A static Holstein distortion of the t–J model on a branched chain with six sites per cell at n = 2/3

Spin-½ electrons move on an infinite one-dimensional lattice with sites A, B, C, D, E and F in each cell, and the operators c are projected so that no site is doubly occupied. Each cell's bonds, with the far end's cell offset in brackets, are of two types:
  α: A–C, B–C, D–F, E–F
  β: C–F, F–C(1)
Coordination numbers are 1 for A, B, D and E, and 4 for C and F.

  H = Σ_bonds [−t T_ij + J(S_i·S_j − (1/4) n_i n_j)],

with T_ij = Σ_σ (c†_iσ c_jσ + h.c.), n_i = n_i↑ + n_i↓ and S_i the spin at i. Here t = 1 and J = 1.5. There are n = 2/3 electrons per site, or 4 per cell, and e is the ground-state energy per site. A static distortion adds u n_i to H on C, and subtracts it on F, at an elastic cost Ku² per site, with |u| ≤ 4. For which K does the minimum of Φ = e(u) + Ku² provably lie at u ≠ 0, and where?

Bounds on e, Φ and |u| are rounded outwards (lower ones down, upper ones up), and the limits on K down. Gaps come from the printed numbers.

Lower bounds come from Anderson's argument. In a symmetry-averaged state equivalent terms have equal means, so one cell of H − μ Σ n_i has the same mean as any cluster operator h with the same total coefficient for each type of term. That mean is at least the lowest level of h over all particle numbers. The equivalent sites are A ~ B ~ D ~ E and C ~ F. At u ≠ 0 only the symmetries that keep the distortion count, so some types split. The coefficients are optimized on the sites A0 B0 C0 D0 F0, and then on A0 B0 C0 D0 E0 F0 A1 B1 C1 F1, there with T_ij and S_i·S_j allowed on further pairs, in 8 s a point. Sites are named by position, so B1 is site B of cell 1. Upper bounds are from matrix-product states of bond dimension up to 56. The gap between the two is given relative to the energy 0.7412 that the undistorted trial state gains over uncorrelated sites, filled at random. At u = 0 these have energy −0.1667.

At u = 0, with sites numbered from 1 as listed, the coefficients on five sites, at μ = −0.18, round to
  h = −3.34(T_13 + T_23)/2 − 0.66 T_45 − 2 T_35 + 5.04(S_1·S_3 + S_2·S_3)/2 + 0.96 S_4·S_5 + 3 S_3·S_5 − 0.88(n_1 n_3 + n_2 n_3)/2 − 0.62 n_4 n_5 − 0.75 n_3 n_5 − 0.03(n_1 + n_2)/2 + 0.75 n_4 − 0.37 n_3 + 0.73 n_5.
With 0, 1, 2, … electrons the lowest levels are about 0.00, −3.18, −5.074, −5.078, −5.086, −4.99. The proved minimum gives e ≥ [−5.0857 − 0.18 × 4]/6 ≥ −0.9677. A separate certificate, not shown, has less rounded coefficients, and its own minimum over all particle numbers gives −0.9669.

At u = 2, the coefficients on five sites, at μ = −0.46, round to
  h = −2(T_13 + T_23)/2 − 2 T_35 − 2 T_45 + 3(S_1·S_3 + S_2·S_3)/2 + 3 S_3·S_5 + 3 S_4·S_5 − 0.75(n_1 n_3 + n_2 n_3)/2 − 0.75 n_3 n_5 − 0.75 n_4 n_5 + 2.46 n_3 − 1.54 n_5 + 0.92(n_1 + n_2)/2 + 0.92 n_4.
The levels are about 0.00, −3.27, −4.59, −4.711, −4.709, −3.68. The proved minimum gives e ≥ [−4.7109 − 0.46 × 4]/6 ≥ −1.0919. A separate certificate with less rounded coefficients gives −1.0918.

The table's other lower bounds, including all those on 10 sites, come from separate certificates that are not shown. Unless stated otherwise, what follows uses the better lower bound in each row.
u | lower bound, 5 sites | lower bound, 10 sites | upper bound | gap
0 | −0.9669 | −0.9094 | −0.9079 | 0.20%
0.25 | −1.0052 | −0.9106 | – | –
0.5 | −1.0115 | −0.9131 | −0.9112 | 0.26%
1 | −1.0284 | −0.9232 | −0.9212 | 0.27%
1.5 | −1.0539 | −0.9404 | −0.9384 | 0.27%
2 | −1.0918 | −0.9651 | −0.9632 | 0.26%
2.5 | −1.1390 | −0.9978 | −0.9959 | 0.26%
3 | −1.1936 | −1.0424 | −1.0405 | 0.26%
4 | −1.3191 | −1.1715 | – | –

The lattice distorts if some trial state has Φ below the lower bound at u = 0:
  u = 0.5: (−0.9094 + 0.9112)/0.5² proves it for K < 0.007
  u = 1: (−0.9094 + 0.9212)/1² proves it for K < 0.011
  u = 1.5: (−0.9094 + 0.9384)/1.5² proves it for K < 0.012
  u = 2: (−0.9094 + 0.9632)/2² proves it for K < 0.013
  u = 2.5: (−0.9094 + 0.9959)/2.5² proves it for K < 0.013
  u = 3: (−0.9094 + 1.0405)/3² proves it for K < 0.014
So u ≠ 0 for every K < 0.014. The bound from five sites would reach K < 0.008. If the trial energy at u = 0 were exact, the limit would be 0.014.

A symmetry reverses u, and e is concave in u since H is linear in it. So between grid points e lies above the chords of the lower bounds. At K = 0.012 the best trial state has Φ ≤ −1.0405 + 0.012 × 3² ≤ −0.9325.
range of u | slope of the chord | Φ is at least | verdict
0 to 0.25 | −0.0048 | −0.9099 | excluded
0.25 to 0.5 | −0.01 | −0.9102 | excluded
0.5 to 1 | −0.0202 | −0.9116 | excluded
1 to 1.5 | −0.0344 | −0.9135 | excluded
1.5 to 2 | −0.0494 | −0.9171 | excluded
2 to 2.5 | −0.0654 | −0.9228 | excluded
2.5 to 3 | −0.0892 | −0.9344 | possible
3 to 4 | −0.1291 | −0.9795 | possible
Solving for the crossings, and rounding outwards, leaves 2.89 ≤ |u| ≤ 4.

At K = 0.008, u = 3 gives Φ ≤ −0.9685, which leaves 2.95 ≤ |u| ≤ 4. At K = 0.02, u = 0 gives Φ ≤ −0.9079, which leaves |u| ≤ 0.61. At K = 0.07, u = 0 gives Φ ≤ −0.9079, which leaves |u| ≤ 0.19.